Temple's bound with a proved gap for an open chain of 10 sites in the Hubbard model

The 10 sites have one orbital each, and the nine bonds are 1–2–…–10. The Hamiltonian is H = −t Σ hᵢⱼ + U Σ nᵢ↑nᵢ↓, where hᵢⱼ = Σσ (c†ᵢσ cⱼσ + h.c.) hops along a bond. Here t = 1 and U = 0.5, so energies are in units of t.

With nine electrons and total spin 1/2, this finite lattice model has 27,720 multiplets, with energies E₀ ≤ E₁ ≤ …. We bound E₀ from both sides, using only products of the Hamiltonian with vectors.

Bounds are rounded outwards: lower ones (including Temple's ρ) down, and upper ones (the mean energies) up. Differences and percentages come from the printed numbers.

Temple's inequality says that a state with mean energy m and variance σ² gives E₀ ≥ m − σ²/(ρ − m), provided that m < ρ ≤ E₁. It follows from ⟨(H − E₀)(H − ρ)⟩ ≥ 0. A Ritz value for E₁ is an upper bound, so it can't serve as ρ. But the repulsion is positive, so no level Eⱼ falls as U grows, and at U = 0 all are known. The one-electron levels are ±1.9190, ±1.6825, ±1.3097, ±0.8308 and ±0.2846. Listing their occupations from the lowest up, the free doublets begin:

level | occupations | energy
E₀ | 22221 | −11.7686
E₁ | 22212 | −11.2224
E₂ | 222201 | −11.1994
E₃ | 22122 | −10.7435
E₄–E₆ | 2222001, 222111 | −10.6532
E₇ | 21222 | −10.3707

The free E₁ gives ρ = −11.223, but at U = 0.5 the best trial state has m = −10.81437294, which is above it. So start from E₇ ≥ −10.371 and raise U in steps, with the start and the steps planned from the numerical low spectrum up to the final U. Eⱼ ≥ x means that at most j levels lie below x, so finding i of them in a window under x leaves at most j − i below the window, there and at all larger U. Residuals verify each value to 10⁻⁴ (0.3 s in all, without the planning).

U | known | eigenvalues found below that | conclusion
0.1 | E₇ ≥ −10.371 | −10.4320, −10.4504, −10.4595, −10.5463 | E₃ ≥ −10.547
0.3 | E₃ ≥ −10.547 | −10.6108, −10.6463 | E₁ ≥ −10.647

So ρ = −10.647 is valid at U = 0.5, whereas such a chain from E₃ is estimated to end near −10.83. The trial states are Lanczos vectors grown from the free ground doublet, which has Σ⟨nᵢ↑nᵢ↓⟩ = 2×0.161 + 2×0.243 + 2×0.175 + 2×0.223 + 2×0.198 = 2.000, and so m ≈ −11.7686 + 0.5×2.000. The tridiagonal matrix begins with −10.77, −5.71, −5.36, −2.80, −3.05 on its diagonal and 0.46, 1.49, 2.67, 3.81 beside it. Lehmann's bound is Temple's for the vector of the same Krylov space that makes it highest. Widths are shares of the 0.0457 that m gains in all.

Lanczos steps | m ≥ E₀ | σ² | ρ − m | Temple | width | Lehmann | width
0 | −10.7687 | 0.209 | 0.1217 | −12.49 | 3767% | −12.49 | 3767%
1 | −10.8096 | 0.0177 | 0.1626 | −10.92 | 242% | −10.91 | 220%
2 | −10.813 | 0.00500 | 0.166 | −10.844 | 68% | −10.836 | 50%
3 | −10.8138 | 0.00167 | 0.1668 | −10.8239 | 22% | −10.8208 | 15%
4 | −10.8141 | 0.000755 | 0.1671 | −10.8187 | 10% | −10.8169 | 6.1%
6 | −10.81432 | 0.000198 | 0.16732 | −10.8156 | 2.8% | −10.81491 | 1.3%
8 | −10.814365 | 0.000048 | 0.167365 | −10.81466 | 0.65% | −10.81451 | 0.32%
10 | −10.81437294 | 0.00000554 | 0.16737294 | −10.814407 | 0.075% | −10.814394 | 0.046%

Taking E₀ ≈ −10.81437294, after one step the upper bound is off by 0.0048 and Temple's by 0.11. The inequality allows the admixed states to sit at ρ, 0.167 above E₀, while their typical excitation energy σ²/(m − E₀) is 0.0177/0.0048 ≈ 3.7. The numerical E₁ ≈ −10.285 in place of ρ would narrow Temple's last bracket by a factor of 3.16. Temple's last bound is −10.814407, and Lehmann's best gives −10.814394 ≤ E₀ ≤ −10.81437294. This doublet is nondegenerate, with the next at least 0.16737294 higher.